Casimir inequalities for the spin-3/2 Heisenberg asymmetric sawtooth chain

Each cell n ∈ ℤ has spins aₙ and bₙ of length 3/2 (ħ = 1), and

H = Σₙ [−2 aₙ·bₙ + 2 bₙ·aₙ₊₁ + aₙ·aₙ₊₁].

Bound the ground-state energy per cell, e, in exact rationals by adding angular momenta.

Bounds and percentage ranges are rounded outwards (lower ends down, upper ends up). The gap and percentages come from the printed bounds.

Averaged over n, let x = ⟨aₙ·bₙ⟩, y = ⟨bₙ·aₙ₊₁⟩ and z = ⟨aₙ·aₙ₊₁⟩, so that e = −2x + 2y + z. A block here is two groups of spins, with one coupling inside each and one between them. The pairs in a group of total length A add up to [A(A + 1) − Σs(s + 1)]/2, and groups of lengths A ≥ B have a scalar product in [−B(A + 1), AB]. A block's lowest level is a linear inequality on the means, and a linear program combines these.

Single bonds give x ≤ 9/4, y ≥ −15/4 and z ≥ −15/4, so e ≥ −9/2 − 15/2 − 15/4 = −63/4 = −15.75.

Blocks of three spins:
- a₂·(a₁ + b₁) ≥ −3/2×(3 + 1), so y + z ≥ −6 (the last optimum had −15/2).
Then e = −2x + y + (y + z) ≥ −9/2 − 15/4 − 6 = −57/4 = −14.25. An optimal point is x = 9/4, y = −15/4, z = −9/4. Such blocks of four, five or six gain nothing in x, y and z alone.

All two-group blocks of up to six among seven consecutive spins (ordered a₁, b₁, a₂, …), with 12 unknowns, stay at −57/4.

From above, take products of blocks in which two groups at full length are coupled to their least total spin. The projection theorem gives the moments, and a bond between blocks has their product. Periods of 1, 2, 3 and 4 cells were searched.
- Single spins, repeated every two cells: point a₁, b₁ up and a₂, b₂ down. Then x = 9/4, y = −9/4 and z = −9/4, so e ≤ −45/4 = −11.25.
- Pairs: nothing lower was found.
- Up to five spins: nothing lower was found.

Numerically, locally translation-invariant density matrices on 6 spins certify e ≥ −12.812 (1 s for the best cluster tried), and a matrix-product state of bond dimension 32 certifies e ≤ −12.583 (2 s). The gap between the rational bounds −57/4 and −45/4 is 3.00, about 24% of |e| ≈ 12.583. By the numerical bounds, the rational lower bound's own error is 47 to 56% of that gap.

The matrix-product state has x = 2.131, y = −2.973 and z = −2.376 (uncertified). Its excess over −57/4 is the sum of each inequality's slack times its multiplier:

inequality | slack | multiplier | product
x ≤ 9/4 | 0.119 | 2 | 0.238
y ≥ −15/4 | 0.777 | 1 | 0.777
y + z ≥ −6 | 0.651 | 1 | 0.651

These products, from the rounded means, add up to 1.666.

With coupling J on the z bonds, e = −2x + 2y + Jz. Other blocks then matter too:
- a₂·(a₁ + b₁ + a₃) ≥ −3/2×(9/2 + 1), so y + 2z ≥ −33/4.
- a₂·(a₁ + a₃) ≥ −3/2×(3 + 1), so z ≥ −3.

J | optimal x, y, z | e ≥
0 to 4 | 9/4, −15/4, −9/4 | −12 − (9/4)J
4 to 8 | 9/4, −9/4, −3 | −9 − 3J